Which excitation classes a density-matrix bound needs: formic anhydride (C₂H₂O₃), (10e, 9o)

The model geometry is planar C2v, with these bond lengths in Å: C1–O1, C2–O3 1.18; C1–O2, C2–O2 1.36; C1–H1, C2–H2 1.10. Angles: C2–O2–C1 123°, O1–C1–O2 128°, H1–C1–O2 107°. Dihedral: C2–O2–C1–O1 0°. H is the Coulomb Hamiltonian of 10 electrons in the 9 natural orbitals of a ¹A₁ CASSCF/cc-pVDZ solution, with 14 inner orbitals (8 a₁, 6 b₂) kept full. This finite model is defined by its integrals in double precision, and its lower bounds say nothing about the continuum.

Orbitals (C2v labels; main atomic weights):
1 (b₁): π(C1–O2, C2–O2); O2 2p 87%, C 2p 12%
2 (b₂): σ(C1–O1, C2–O3); O1/O3 2p 63%, C 2p 24%
3 (a₁): σ(C1–O1, C2–O3); O1/O3 2p 64%, C 2p 22%
4 (a₂): π(C1–O1, C2–O3); O1/O3 2p 62%, C 2p 38%
5 (b₁): π(C1–O1, C2–O3); O1/O3 2p 70%, C 2p 27%
6 (a₂): π*(C1–O1, C2–O3); C 2p 60%, O1/O3 2p 36%
7 (b₁): π*(C–O); C 2p 57%, O1/O3 2p 28%
8 (b₂): σ*(C1–O1, C2–O3); C 2s 28%, C 2p 25%, O1/O3 2p 23%
9 (a₁): σ*(C1–O1, C2–O3); C 2s 26%, C 2p 25%, O1/O3 2p 21%, non-valence 12%

The determinant Φ with occupations |222220000⟩ lies at −301.5066 hartree. E is H's lowest singlet eigenvalue, in millihartree (mEh) from there, and −E will be called the correlation energy. If operators are sorted by whether each index is filled or empty in Φ, which classes tighten the lower bound?

Energy bounds are rounded outwards (lower ones down, upper ones up). The gaps and percentages that follow come from the printed numbers.

⟨H⟩ is linear in the one- and two-electron density matrices (the moments), so its minimum under conditions that every state obeys is a lower bound, here certified in interval arithmetic. The minimizing moments are called the optimum. With annihilators a, occupations n = a†a and their total N, ⟨B†B⟩ ≥ 0 for any linear combination B of monomials aa (D), a†a† (Q) or a†a (G). For aaa (T1) or a†aa (T2), the three-electron terms cancel in ⟨B†B + BB†⟩ ≥ 0. The moments are spin-invariant, and obey the sum rules ⟨X(N − 10)⟩ = ⟨XS_z⟩ = 0 for X = 1 or a†a.

Full CI (1,368 ¹A₁ functions) gives a state Ψ with the leading weights |222220000⟩ 0.929, |222111100⟩ 0.020, |222202000⟩ 0.0063, |222022000⟩ 0.0063, |222200200⟩ 0.0044, |222020200⟩ 0.0038 and occupations 1.999, 1.981, 1.981, 1.947, 1.945, 0.059, 0.050, 0.019, 0.018. Ψ proves E ≤ −138.7955 and is numerically exact, so a lower bound's gap to that is its own slack. DQG gives E ≥ −143.49 in 0.2 s, a gap of 4.6945 mEh, or 3.4% of the correlation energy.

Write o for an annihilator on the filled orbitals 1, 2, 3, 4 and 5, and v for one on the empty 6, 7, 8 and 9. The column Φ has ⟨B†B⟩, or ⟨B†B + BB†⟩, in Φ for a monomial B on distinct spin orbitals. Moments are uncertified. Barring one class of monomials from the B of DQG gives:
class | monomials | Φ | E ≥ without it | factor on the gap
oo (D) | C(10,2) = 45 | 1 | −146.61 | ×1.66
ov (D) | 10×8 = 80 | 0 | −144.13 | ×1.14
vv (D) | C(8,2) = 28 | 0 | −146.61 | ×1.66
o†o† (Q) | C(10,2) = 45 | 0 | −148.54 | ×2.08
o†v† (Q) | 10×8 = 80 | 0 | −145.94 | ×1.52
v†v† (Q) | C(8,2) = 28 | 1 | −147.51 | ×1.86
o†o (G) | 10×10 = 100 | 0 | −907 | ×164
o†v (G) | 10×8 = 80 | 0 | −476 | ×71.8
v†o (G) | 8×10 = 80 | 1 | −470 | ×70.6
v†v (G) | 8×8 = 64 | 0 | −926 | ×168

Without oo, the optimum violates D, for example on orbitals 2, 3 [σ(C1–O1, C2–O3)] and 8 [σ*(C1–O1, C2–O3)]. Take B₁ = a₂↓a₂↑, B₂ = a₃↓a₃↑ and B₃ = a₈↓a₈↑.
rounded mean of | Ψ | optimum
B₁†B₁ = n₂↑n₂↓ | 0.98354 | 0.98270
B₂†B₂ = n₃↑n₃↓ | 0.98335 | 0.98255
B₃†B₃ = n₈↑n₈↓ | 0.00220 | 0.00266
B₁†B₂ = a†₂↑a†₂↓a₃↓a₃↑ | 0.00201 | 0.00286
B₁†B₃ = a†₂↑a†₂↓a₈↓a₈↑ | −0.03174 | −0.03679
B₂†B₃ = a†₃↑a†₃↓a₈↓a₈↑ | −0.03107 | −0.03629
For B = B₁ + B₂ + 25B₃, the last column gives ⟨B†B⟩ = 0.98270 + 0.98255 + 625×0.00266 + 2×0.00286 − 50×0.03679 − 50×0.03629 = −0.02053, against 0.20541 in Ψ.

Without o†o†, the optimum violates Q, for example on orbital 1 [π(C1–O2, C2–O2)]. For B = a†₁↑a†₁↓, B†B = (1−n₁↑)(1−n₁↓) = 1 − n₁↑ − n₁↓ + n₁↑n₁↓ has the mean 0.0004 in Ψ, but −0.0020 in that optimum.

Without v†v, the optimum violates G, for example on orbitals 6 [π*(C1–O1, C2–O3)] and 9 [σ*(C1–O1, C2–O3)]. Take B₁ = a†₉↑a₆↓ and B₂ = a†₆↑a₉↓.
rounded mean of | Ψ | optimum
B₁†B₁ = n₆↓(1−n₉↑) = n₆↓ − n₆↓n₉↑ | 0.027 | 0.030
B₂†B₂ = (1−n₆↑)n₉↓ = n₉↓ − n₆↑n₉↓ | 0.007 | −0.007
B₁†B₂ = a†₆↓a₉↑a†₆↑a₉↓ = −a†₆↑a†₆↓a₉↓a₉↑ | −0.002 | −0.237
The last column's −0.007 for B₂ is already impossible, and the cross term makes it worse. For B = B₁ + B₂, ⟨B†B⟩ = 0.030 − 0.007 − 2×0.237 = −0.451, against 0.030 in Ψ.

Now add one three-index class to DQG. An eigenvalue is the least value of a condition's mean square over B with coefficients of norm 1, here at the DQG optimum (– if above −10⁻⁵).
class | monomials | Φ | eigenvalue | E ≥ | gap closed
ooo (T1) | C(10,3) = 120 | 1 | – | −143.49 | 0%
oov (T1) | C(10,2)×8 = 360 | 0 | −0.0012 | −142.71 | 17%
ovv (T1) | 10×C(8,2) = 280 | 0 | −0.0013 | −142.98 | 11%
vvv (T1) | C(8,3) = 56 | 1 | – | −143.49 | 0%
o†oo (T2) | 10×C(10,2) = 450 | 0 | −0.00045 | −143.49 | 0%
o†ov (T2) | 10×10×8 = 800 | 0 | −0.0014 | −142.48 | 22%
o†vv (T2) | 10×C(8,2) = 280 | 1 | – | −143.49 | 0%
v†oo (T2) | 8×C(10,2) = 360 | 1 | – | −143.49 | 0%
v†ov (T2) | 8×10×8 = 640 | 0 | −0.0022 | −142.22 | 27%
v†vv (T2) | 8×C(8,2) = 224 | 0 | – | −143.49 | 0%

Within v†ov, the DQG optimum violates T2, for example on orbitals 4, 5 [π(C1–O1, C2–O3)], 6 [π*(C1–O1, C2–O3)] and 7 [π*(C–O)]. Take B₁ = a†₆↓a₇↑a₅↑, B₂ = a†₇↓a₆↑a₅↑ and B₃ = a†₇↓a₇↑a₄↑ (braces are anticommutators).
rounded mean of | Ψ | DQG
{B₁†, B₁} = n₅↑(1−n₆↓)n₇↑ + (1−n₅↑)n₆↓(1−n₇↑) = n₆↓ − n₅↑n₆↓ + n₅↑n₇↑ − n₆↓n₇↑ | 0.0135 | 0.0167
{B₂†, B₂} = n₅↑n₆↑(1−n₇↓) + (1−n₅↑)(1−n₆↑)n₇↓ | 0.0144 | 0.0147
{B₃†, B₃} = n₄↑n₇↑(1−n₇↓) + (1−n₄↑)(1−n₇↑)n₇↓ | 0.0138 | 0.0128
{B₁†, B₂} = −[n₅↑ + (1−n₅↑)]a†₇↑a†₇↓a₆↓a₆↑ = −a†₇↑a†₇↓a₆↓a₆↑ | −0.0105 | −0.0090
{B₁†, B₃} = −[n₇↑ + (1−n₇↑)]a†₅↑a†₇↓a₆↓a₄↑ = −a†₅↑a†₇↓a₆↓a₄↑ | −0.0107 | −0.0136
{B₂†, B₃} = [(1−n₇↓) + n₇↓]a†₅↑a†₆↑a₇↑a₄↑ = a†₅↑a†₆↑a₇↑a₄↑ | 0.0133 | 0.0126
For B = B₁ − B₂ + 2B₃, the last column gives ⟨B†B + BB†⟩ = 0.0167 + 0.0147 + 4×0.0128 + 2×0.0090 − 4×0.0136 − 4×0.0126 = −0.0042, against 0.0081 in Ψ. Alone, this 3×3 block gains next to nothing.

Two classes in the same B also bring their cross terms. The best six of the 21 pairs within T1 or T2:
pair | their separate shares | E ≥ | gap closed
o†oo with v†ov | 0% and 27% | −141.19 | 49%
o†ov with v†vv | 22% and 0% | −141.20 | 49%
o†ov with v†ov | 22% and 27% | −141.34 | 46%
oov with ovv | 17% and 11% | −141.47 | 43%
o†vv with v†ov | 0% and 27% | −141.76 | 37%
o†ov with v†oo | 22% and 0% | −141.98 | 32%

Across o†oo and v†ov, the DQG optimum violates T2, for example on orbitals 4, 5 [π(C1–O1, C2–O3)], 6 [π*(C1–O1, C2–O3)] and 7 [π*(C–O)]. Take B₁ = a†₇↓a₆↑a₄↑, B₂ = a†₆↓a₇↑a₄↑, B₃ = a†₇↓a₇↑a₅↑ and B₄ = a†₄↓a₅↑a₄↑.
rounded mean of | Ψ | DQG
{B₁†, B₁} = n₄↑n₆↑(1−n₇↓) + (1−n₄↑)(1−n₆↑)n₇↓ = n₇↓ + n₄↑n₆↑ − n₄↑n₇↓ − n₆↑n₇↓ | 0.01347 | 0.01810
{B₂†, B₂} = n₄↑(1−n₆↓)n₇↑ + (1−n₄↑)n₆↓(1−n₇↑) | 0.01440 | 0.01284
{B₃†, B₃} = n₅↑n₇↑(1−n₇↓) + (1−n₅↑)(1−n₇↑)n₇↓ | 0.01249 | 0.01068
{B₄†, B₄} = n₄↑(1−n₄↓)n₅↑ + (1−n₄↑)n₄↓(1−n₅↑) | 0.00528 | 0.00522
{B₁†, B₂} = −[n₄↑ + (1−n₄↑)]a†₆↑a†₆↓a₇↓a₇↑ = −a†₆↑a†₆↓a₇↓a₇↑ | −0.01054 | −0.00900
{B₁†, B₃} = [(1−n₇↓) + n₇↓]a†₄↑a†₆↑a₇↑a₅↑ = a†₄↑a†₆↑a₇↑a₅↑ | 0.01218 | 0.01312
{B₁†, B₄} = [n₄↑ + (1−n₄↑)]a†₄↓a†₆↑a₇↓a₅↑ = a†₄↓a†₆↑a₇↓a₅↑ | 0.00152 | −0.00046
{B₂†, B₃} = −[n₇↑ + (1−n₇↑)]a†₄↑a†₇↓a₆↓a₅↑ = −a†₄↑a†₇↓a₆↓a₅↑ | −0.01040 | −0.00866
{B₂†, B₄} = [n₄↑ + (1−n₄↑)]a†₄↓a†₇↑a₆↓a₅↑ = a†₄↓a†₇↑a₆↓a₅↑ | 0.00294 | 0.00395
{B₃†, B₄} = −[n₅↑ + (1−n₅↑)]a†₄↓a†₇↑a₇↓a₄↑ = −a†₄↓a†₇↑a₇↓a₄↑ | 0.00145 | 0.00112
For B = B₁ − B₂ − 2B₃ + B₄, the last column gives ⟨B†B + BB†⟩ = 0.01810 + 0.01284 + 4×0.01068 + 0.00522 + 2×0.00900 − 4×0.01312 − 2×0.00046 − 4×0.00866 − 2×0.00395 − 4×0.00112 = −0.00354, against 0.00523 in Ψ. Alone, this 4×4 block gains next to nothing.

Across o†ov and v†vv, the DQG optimum violates T2, for example on orbitals 4, 5 [π(C1–O1, C2–O3)], 6 [π*(C1–O1, C2–O3)], 7 [π*(C–O)] and 8, 9 [σ*(C1–O1, C2–O3)]. Take B₁ = a†₅↓a₆↑a₅↑, B₂ = a†₄↓a₆↑a₄↑, B₃ = a†₉↓a₈↑a₇↑ and B₄ = a†₇↓a₇↑a₆↑, with {B₁†, B₃} = {B₂†, B₃} = 0.
rounded mean of | Ψ | DQG
{B₁†, B₁} = n₅↑(1−n₅↓)n₆↑ + (1−n₅↑)n₅↓(1−n₆↑) = n₅↓ − n₅↑n₅↓ + n₅↑n₆↑ − n₅↓n₆↑ | 0.01391 | 0.01506
{B₂†, B₂} = n₄↑(1−n₄↓)n₆↑ + (1−n₄↑)n₄↓(1−n₆↑) | 0.01256 | 0.01258
{B₃†, B₃} = n₇↑n₈↑(1−n₉↓) + (1−n₇↑)(1−n₈↑)n₉↓ | 0.00607 | 0.00624
{B₄†, B₄} = n₆↑n₇↑(1−n₇↓) + (1−n₆↑)(1−n₇↑)n₇↓ | 0.00499 | 0.00355
{B₁†, B₂} = [n₆↑ + (1−n₆↑)]a†₄↓a†₅↑a₅↓a₄↑ = a†₄↓a†₅↑a₅↓a₄↑ | −0.01033 | −0.01104
{B₁†, B₄} = −[n₆↑ + (1−n₆↑)]a†₅↑a†₇↓a₇↑a₅↓ = −a†₅↑a†₇↓a₇↑a₅↓ | 0.00279 | 0.00329
{B₂†, B₄} = −[n₆↑ + (1−n₆↑)]a†₄↑a†₇↓a₇↑a₄↓ = −a†₄↑a†₇↓a₇↑a₄↓ | 0.00145 | 0.00112
{B₃†, B₄} = −[n₇↑ + (1−n₇↑)]a†₇↓a†₈↑a₉↓a₆↑ = −a†₇↓a†₈↑a₉↓a₆↑ | −0.00114 | −0.00213
For B = 2B₁ + 2B₂ − B₃ − 3B₄, the last column gives ⟨B†B + BB†⟩ = 4×0.01506 + 4×0.01258 + 0.00624 + 9×0.00355 − 8×0.01104 − 12×0.00329 − 12×0.00112 − 6×0.00213 = −0.00527, against 0.01650 in Ψ. Alone, this 4×4 block gains next to nothing.

From the best pair, classes are added according to the eigenvalue that they expose at the last optimum.
added | eigenvalue | spin-adapted operators | E ≥ | gap over −E | DQG gap closed | seconds
o†oo, v†ov | −0.0025 | 415 | −141.19 | 1.7% | 49% | 0.5
o†vv | −0.00099 | 525 | −140.152 | 0.98% | 71% | 1.1
o†ov | −0.00062 | 825 | −139.312 | 0.37% | 89% | 2.8
v†oo | −0.00025 | 965 | −139.109 | 0.23% | 93% | 4.0
v†vv | −0.00011 | 1053 | −138.9313 | 0.098% | 97% | 4.6
ooo, oov, ovv, vvv | not calculated | 1377 | −138.9263 | 0.094% | 97% | 5.5

With 30% of the operators, o†oo and v†ov bring 50% of what all of T1 and T2 bring.